Sturmian bounds for H₇⁶⁺ as a piece of the body-centred cubic lattice

Nuclei 1–7, each of charge 1, are fixed at (0,2,3), (1,1,0), (1,1,2), (2,2,1), (3,1,2), (3,3,2) and (4,0,1), in units of 2.5/√3. An electron in ℝ³, at distances r₁, …, r₇ from them, has H = −½Δ − 1/r₁ − … − 1/r₇ in atomic units. We enclose its ground energy E.

Bounds are rounded outwards (lower ones down, upper ones up), and the ratios Mv/v up for E's lower bound and down for its upper one. Gaps and percentages of −E come from the printed bounds.

The point group C₂ makes the sites within {1,7}, {2,6} and {3,5} equivalent. The table gives the distances Rᵢⱼ, the potential of the other charges Zⱼ, and ⟨H⟩ (rounded up) in each nucleus's own 1s orbital. Distances, overlaps and matrices are shown rounded, but used unrounded.
site | to 1 | to 2 | to 3 | to 4 | to 5 | to 6 | to 7 | Σ Zⱼ/Rᵢⱼ | 1s energy
1 | 0 | 4.79 | 2.5 | 4.08 | 4.79 | 4.79 | 7.07 | 1.41 | −1.90
2 | 4.79 | 0 | 2.89 | 2.5 | 4.08 | 5 | 4.79 | 1.61 | −2.09
3 | 2.5 | 2.89 | 0 | 2.5 | 2.89 | 4.08 | 4.79 | 1.95 | −2.41
4 | 4.08 | 2.5 | 2.5 | 0 | 2.5 | 2.5 | 4.08 | 2.09 | −2.55
Site 4 gives E ≤ −2.55, and merging all 7 units of charge gives E ≥ −24.5.

In the inner product of −½Δ + k²/2, k/rᵢ = Σₙ Pᵢₙ/n, where Pᵢₙ projects on the n² Sturmians of shell n about site i (hydrogen orbitals, all with exponent k). So H ≥ −k²/2 exactly when K = Σ ZᵢPᵢₙ/n is at most k (Birman–Schwinger). Past shell N, replacing 1/n by 1/(N+1) raises K and gives a lower bound on E, while replacing it by 0 gives an upper bound. As Σₙ Pᵢₙ = 1, either leaves a finite matrix.

For N = 1, K ≤ 3.5 + ½Σ ZᵢPᵢ₁, and that sum's nonzero eigenvalues are those of Mᵢⱼ = S(Rᵢⱼ)Zⱼ, with the overlap S(R) = (1+kR)e^(−kR). For a positive v, the top one lies between the least and greatest (Mv)ᵢ/vᵢ (Collatz–Wielandt). At k = 4.1, S(2.5) = 0.00040 and the rest are under 0.0005. With v = 1 the greatest ratio is 1.002. So K ≤ 3.5 + 1.002/2 ≤ 4.1, and E ≥ −8.405.
For the upper bound, K ≥ Σ ZᵢPᵢ₁. At k = 1.38, S(2.5) = 0.141, S(2.89) = 0.093, S(4.08) = 0.024, S(4.79) = 0.010, S(5) = 0.0080 and S(7.07) = 0.00062. Here are M, with its columns summed over equivalent sites, and a v:
M | 1,7 | 2,6 | 3,5 | 4 | v | Mv/v
1 | 1.001 | 0.021 | 0.152 | 0.024 | 2 | 1.393
2 | 0.021 | 1.008 | 0.116 | 0.141 | 3 | 1.412
3 | 0.152 | 0.116 | 1.093 | 0.141 | 4 | 1.432
4 | 0.047 | 0.283 | 0.283 | 1 | 5 | 1.414
So K reaches 1.393 ≥ 1.38, and E ≤ −0.9522.

More shells, with k tuned, give these bounds in interval arithmetic. Only functions invariant under C₂ are needed, as the ground state is positive.
N | functions | tail 7/(N+1) | lower | upper | gap/(−E) | time
1 | 4 | 7/2 | −8.01 | −0.98 | 259% | 20 ms
2 | 18 | 7/3 | −4.53 | −1.42 | 115% | 20 ms
3 | 50 | 7/4 | −3.29 | −1.89 | 52% | 20 ms
4 | 106 | 7/5 | −2.90 | −2.26 | 24% | 30 ms
6 | 320 | 1 | −2.76 | −2.63 | 4.8% | 0.1 s
8 | 716 | 7/9 | −2.735 | −2.703 | 1.2% | 0.6 s
11 | 1774 | 7/12 | −2.727 | −2.715 | 0.44% | 5.1 s
From N = 6 to 11 the gap falls like N^−3.9. The upper bound passes site 4's −2.55 by N = 6. An uncertified Ritz calculation in 337 Gaussians gives −2.723.

A cut only misprices the weight beyond it. Here, uncertified, are the N = 11 trial state's weights ⟨Pᵢₙ⟩ in percent, the Gaussians' ⟨1/rᵢ⟩ = −∂E/∂Zᵢ, and the same derivative of the N = 2 lower bound.
site | n=1 | 2 | 3 | 4 | 5 | 6 | 7 | n>7 | ⟨1/rᵢ⟩ | at N=2
1 | 0.3 | 1.3 | 6.0 | 16.8 | 27.5 | 26.3 | 13.7 | 8.1 | 0.273 | 1.04
2 | 2.1 | 7.2 | 20.4 | 32.8 | 24.7 | 7.6 | 1.9 | 3.3 | 0.380 | 1.17
3 | 12.4 | 19.8 | 27.9 | 25.8 | 10.1 | 1.4 | 0.8 | 1.8 | 0.564 | 1.35
4 | 31.1 | 32.3 | 22.5 | 9.7 | 2.4 | 0.9 | 0.4 | 0.7 | 0.809 | 1.74
So ⟨−½Δ⟩ ≈ −2.723 + 2×0.273 + 2×0.380 + 2×0.564 + 0.809 ≈ 0.52. Cutting only some sites from 8 shells to 2 drops the lower bound from −2.735 to −3.220 for {1,7} (18% of −E), −3.049 for {2,6} (12%), −2.921 for {3,5} (6.9%) and −2.769 for {4} (1.3%).

Taking one nucleus away, with the others fixed, releases its repulsion less the rise in E:
removed | N | new E | repulsion lost | net energy released
1 | 7 | [−2.476, −2.442] | [1.413, 1.414] | [1.128, 1.175]
2 | 7 | [−2.397, −2.354] | [1.609, 1.610] | [1.236, 1.292]
3 | 7 | [−2.301, −2.253] | [1.946, 1.947] | [1.472, 1.533]
4 | 9 | [−2.158, −2.134] | [2.089, 2.090] | [1.496, 1.533]
These bounds don't decide whether losing 3 or 4 releases most.